A one-dimensional mixture of three Bose gases with contact repulsion

Spinless particles fill an infinite line, with ħ = 1, total density 1 and pair potentials λc δ(x − x′). We bound the ground-state energy per particle, E, at λ = 0.02, 0.2, 0.5 and 10.

Species | Density | Mass | c with A | c with B | c with C
A (boson) | 0.3 | 1 | 3 | 1 | 5
B (boson) | 0.2 | 1 | 1 | 8 | 1
C (boson) | 0.5 | 2 | 5 | 1 | 4

Bounds on E and e(γ) are rounded outwards (lower ones down, upper ones up). Gaps come from the printed numbers.

A Lieb–Liniger gas of density n, inverse mass μ and coupling g has the energy density μn³e(γ)/2, with γ = g/(μn). Here e rises from γ at weak coupling to π²/3, and is enclosed from its integral equation, at the unrounded γ. The lowest state of any symmetry is bosonic, so this is a lower bound for any set of species that share μ and g. Split H into such pieces, where the μ's of those that hold a species add to at most its 1/mass, and the g's of those that hold a pair to at most its λc. The pieces' energies add to a lower bound.

λ | Piece | n | μ | g | γ | e(γ) ≥ | Energy
0.02 | ABC | 1 | 0.15 | 0.02 | 0.133 | 0.11382 | 0.008537
0.02 | AC | 0.8 | 0.27 | 0.04 | 0.185 | 0.15357 | 0.010615
0.02 | B | 0.2 | 0.85 | 0.14 | 0.824 | 0.54957 | 0.001869
0.02 | C | 0.5 | 0.08 | 0.02 | 0.500 | 0.36597 | 0.001830
So E ≥ 0.02285. Unused coupling: AC 0.04.
0.2 | ABC | 1 | 0.18 | 0.2 | 1.11 | 0.6923 | 0.06231
0.2 | AC | 0.8 | 0.26 | 0.4 | 1.92 | 1.023 | 0.06809
0.2 | B | 0.2 | 0.82 | 1.4 | 8.54 | 2.195 | 0.00720
0.2 | C | 0.5 | 0.06 | 0.2 | 6.67 | 2.003 | 0.00751
So E ≥ 0.1451. Unused coupling: AC 0.4.
0.5 | ABC | 1 | 0.21 | 0.5 | 2.38 | 1.175 | 0.1234
0.5 | AC | 0.8 | 0.29 | 1 | 4.31 | 1.646 | 0.1222
0.5 | B | 0.2 | 0.79 | 3.5 | 22.2 | 2.771 | 0.0088
So E ≥ 0.254. Unused coupling: AC 1, CC 0.5.
10 | ABC | 1 | 0.5 | 8.5 | 17.0 | 2.641 | 0.6603
10 | AB | 0.5 | 0.5 | 1.5 | 6.00 | 1.918 | 0.0599
So E ≥ 0.720. Unused coupling: AA 20, AC 41.5, BB 70, BC 1.5, CC 31.5.

From above, a group of species shares one Lieb–Liniger wavefunction, with μ averaged over its particles and g over its pairs. Groups that overlap are independent, and add the mean field λc n n′ for each two of their species. Separate domains divide the line; n is then the density inside one, and its energy is weighted by its share.

λ | Group | Domain (share) | n | μ | g | γ | e(γ) ≤ | Energy
0.02 | A | 1 (0.3) | 1 | 1 | 0.06 | 0.0600 | 0.05400 | 0.008100
0.02 | B | 2 (0.7) | 2/7 | 1 | 0.16 | 0.560 | 0.4023 | 0.003284
0.02 | C | 2 (0.7) | 5/7 | 0.5 | 0.08 | 0.224 | 0.1823 | 0.011626
Mean field adds 0.002857, so E ≤ 0.02587.
0.2 | A | 1 (0.32) | 15/16 | 1 | 0.6 | 0.640 | 0.4490 | 0.05919
0.2 | B | 2 (0.68) | 5/17 | 1 | 1.6 | 5.44 | 1.839 | 0.01591
0.2 | C | 2 (0.68) | 25/34 | 0.5 | 0.8 | 2.18 | 1.110 | 0.07502
Mean field adds 0.02941, so E ≤ 0.1796.
0.5 | A | 1 (0.33) | 10/11 | 1 | 1.5 | 1.65 | 0.9220 | 0.1143
0.5 | B | 2 (0.67) | 20/67 | 1 | 4 | 13.4 | 2.505 | 0.0223
0.5 | C | 2 (0.67) | 50/67 | 0.5 | 2 | 5.36 | 1.827 | 0.1272
Mean field adds 0.0746, so E ≤ 0.339.
10 | AB | 1 (0.55) | 10/11 | 1 | 28.4 | 31.2 | 2.908 | 0.6008
10 | C | 2 (0.45) | 10/9 | 0.5 | 40 | 72.0 | 3.115 | 0.4807
So E ≤ 1.082.

Method | λ = 0.02 | λ = 0.2 | λ = 0.5 | λ = 10
E ≥, pieces of one species (0.02 s per λ) | 0.01217 | 0.0666 | 0.101 | 0.156
E ≥, pieces of up to two species (0.05 s) | 0.02167 | 0.1332 | 0.220 | 0.489
E ≥, pieces of up to three species (0.06 s) | 0.02285 | 0.1451 | 0.254 | 0.720
E ≤, all independent | 0.03038 | 0.2487 | 0.557 | 9.257
E ≤, one group | 0.02994 | 0.2228 | 0.429 | 1.133
E ≤, all apart | 0.03707 | 0.2583 | 0.472 | 1.104
E ≤, best grouping | 0.02587 | 0.1796 | 0.339 | 1.082
best gap/upper bound | 12% | 19% | 25% | 33%